Bounds on the charge dispersion of a superconducting island with Josephson energy −cos φ + cos 2φ

A superconducting island has H = 4(n − g)² + V in units of its charging energy e²/2C, with V = −cos φ + cos 2φ. The phase φ has period 2π, and n = −i d/dφ counts Cooper pairs, with no cut-off. The offset charge is g. V has local minima of −1.12 at φ ≈ ±1.32; a local maximum of 0 at φ = 0; a local maximum of 2.00 at φ = π. Bound the charge dispersion, Δ, which is the ground energy at g = ½ minus that at g = 0.

Bounds, including derived ones, are rounded outwards (lower ones down, upper ones up). The relative width of Δ's interval comes from the printed numbers.

Gauging g away makes ψ periodic at g = 0 and antiperiodic at g = ½. Let E₀ be the lowest periodic level, and E₊ and E₋ the lowest even and odd antiperiodic ones, so that Δ = min(E₊, E₋) − E₀. In z = cos φ, V = 2z² − z − 1. Each of these states has the sign of a known function G, so μₜ = ∫zᵗ Gψ dφ are moments of a positive measure (Handy and Bessis). Write (H − E)Gh = GR, with primes for d/dz. Then ∫GRψ = 0 for h = zᵗ is their recursion, and their Hankel minors are nonnegative.
For E₀, with G = 1 and μ₀ = 1:
  R = (4z² − 4)h″ + 4zh′ + (2z² − z − 1 − E)h
  2μₜ₊₂ − μₜ₊₁ + [(2t + 1)(2t − 1) − E]μₜ − 4t(t − 1)μₜ₋₂ = 0
  μ₂ = 0.5 + 0.5E + 0.5μ₁
  μ₃ = 0.25 + 0.25E − 1.25μ₁ + 0.5Eμ₁
  μ₄ = 0.375 − 3.375E + 0.25E² − 4.375μ₁ + 0.5Eμ₁
  μ₂ − μ₁² = 0.5 + 0.5E + 0.5μ₁ − μ₁² ≥ 0
For E₊, with G = cos(φ/2) and μ₀ = 1:
  R = (4z² − 4)h″ + (8z − 4)h′ + (2z² − z − E)h
  2μₜ₊₂ − μₜ₊₁ + [4t(t + 1) − E]μₜ − 4tμₜ₋₁ − 4t(t − 1)μₜ₋₂ = 0
  μ₂ = 0.5E + 0.5μ₁
  μ₃ = 2 + 0.25E − 3.75μ₁ + 0.5Eμ₁
  μ₄ = 5 − 5.875E + 0.25E² − 3.875μ₁ + 0.5Eμ₁
  μ₂ − μ₁² = 0.5E + 0.5μ₁ − μ₁² ≥ 0
For E₋, with G = sin(φ/2) and μ₀ = 1:
  R = (4z² − 4)h″ + (8z + 4)h′ + (2z² − z − E)h
  2μₜ₊₂ − μₜ₊₁ + [4t(t + 1) − E]μₜ + 4tμₜ₋₁ − 4t(t − 1)μₜ₋₂ = 0
  μ₂ = 0.5E + 0.5μ₁
  μ₃ = −2 + 0.25E − 3.75μ₁ + 0.5Eμ₁
  μ₄ = 3 − 5.875E + 0.25E² − 11.875μ₁ + 0.5Eμ₁
  μ₂ − μ₁² = 0.5E + 0.5μ₁ − μ₁² ≥ 0

An h with R > 0 contradicts this, and so excludes E. For G = 1 and E = −0.3,
  h = −z² + 2z + 10.2
  h′ = −2z + 2
  h″ = −2
  R = −2z⁴ + 5z³ + 3.1z² − 3.6z + 0.86
R is positive for −1 < z < 1, with minimum 0.16 at z ≈ 0.345. As h > 0 too, the local energy E + R/h exceeds E, and E₀ > −0.3 (Barta).
For G = 1 and E = −0.13,
  h = −z⁴ + 4.5z³ + 35z² − 67.7z − 322.6
  h′ = −4z³ + 13.5z² + 70z − 67.7
  h″ = −12z² + 27z + 70
  R = −2z⁶ + 10z⁵ + 2.37z⁴ − 12.315z³ + 0.05z² + 2.699z + 0.662
R is positive for −1 < z < 1, with minimum 0.18 at z ≈ −0.274. Here h < 0, so the local energy E + R/h is below E, and E₀ < −0.13.
For G = cos(φ/2) and E = 0.46,
  h = −z² + 0.4z + 12.9
  h′ = −2z + 0.4
  h″ = −2
  R = −2z⁴ + 1.8z³ + 1.86z² − 1.884z + 0.466
R is positive for −1 < z < 1, with minimum 0.074 at z ≈ 0.411. Also h > 0, so E₊ > 0.46.
For G = cos(φ/2) and E = 0.504,
  h = z² − 0.5z − 12.2
  h′ = 2z − 0.5
  h″ = 2
  R = 2z⁴ − 2z³ − 0.404z² + 0.452z + 0.1488
R is positive for −1 < z < 1, with minimum 0.047 at z ≈ −0.287 and 0.787. Here h < 0, so the local energy E + R/h is below E, and E₊ < 0.504.
Together these prove 0.59 < E₊ − E₀ < 0.804. The table has the best bounds found as more moments are used, each with an exactly checked h. Diagonalization guides the search for E.

moments up to | E₀ | E₊ | E₋ | Δ | seconds
z⁴ | [−0.25, 0.01] | [0.471, 0.501] | [1.27, 1.49] | [0.461, 0.751] | 0.07
z⁶ | [−0.1349, −0.1309] | [0.48968, 0.48998] | [1.3597, 1.3620] | [0.62058, 0.62488] | 0.08
z⁸ | [−0.132930, −0.132908] | [0.4897837, 0.4897855] | [1.3609738, 1.360983] | [0.6226917, 0.6227155] | 0.09

The last interval for Δ has a width of 3.8×10⁻⁵ times its midpoint. At g = ½ the ground state is even about φ = 0 in this gauge, and the first excitation energy lies in [0.8711883, 0.8711993].

The same method gives Δ as the capacitance is scaled, with V and the unit of energy kept.

factor | Δ
0.5 | [1.567044, 1.567048]
1 | [0.6226917, 0.6227155]
2 | [0.20568, 0.20583]
3 | [0.095528, 0.095568]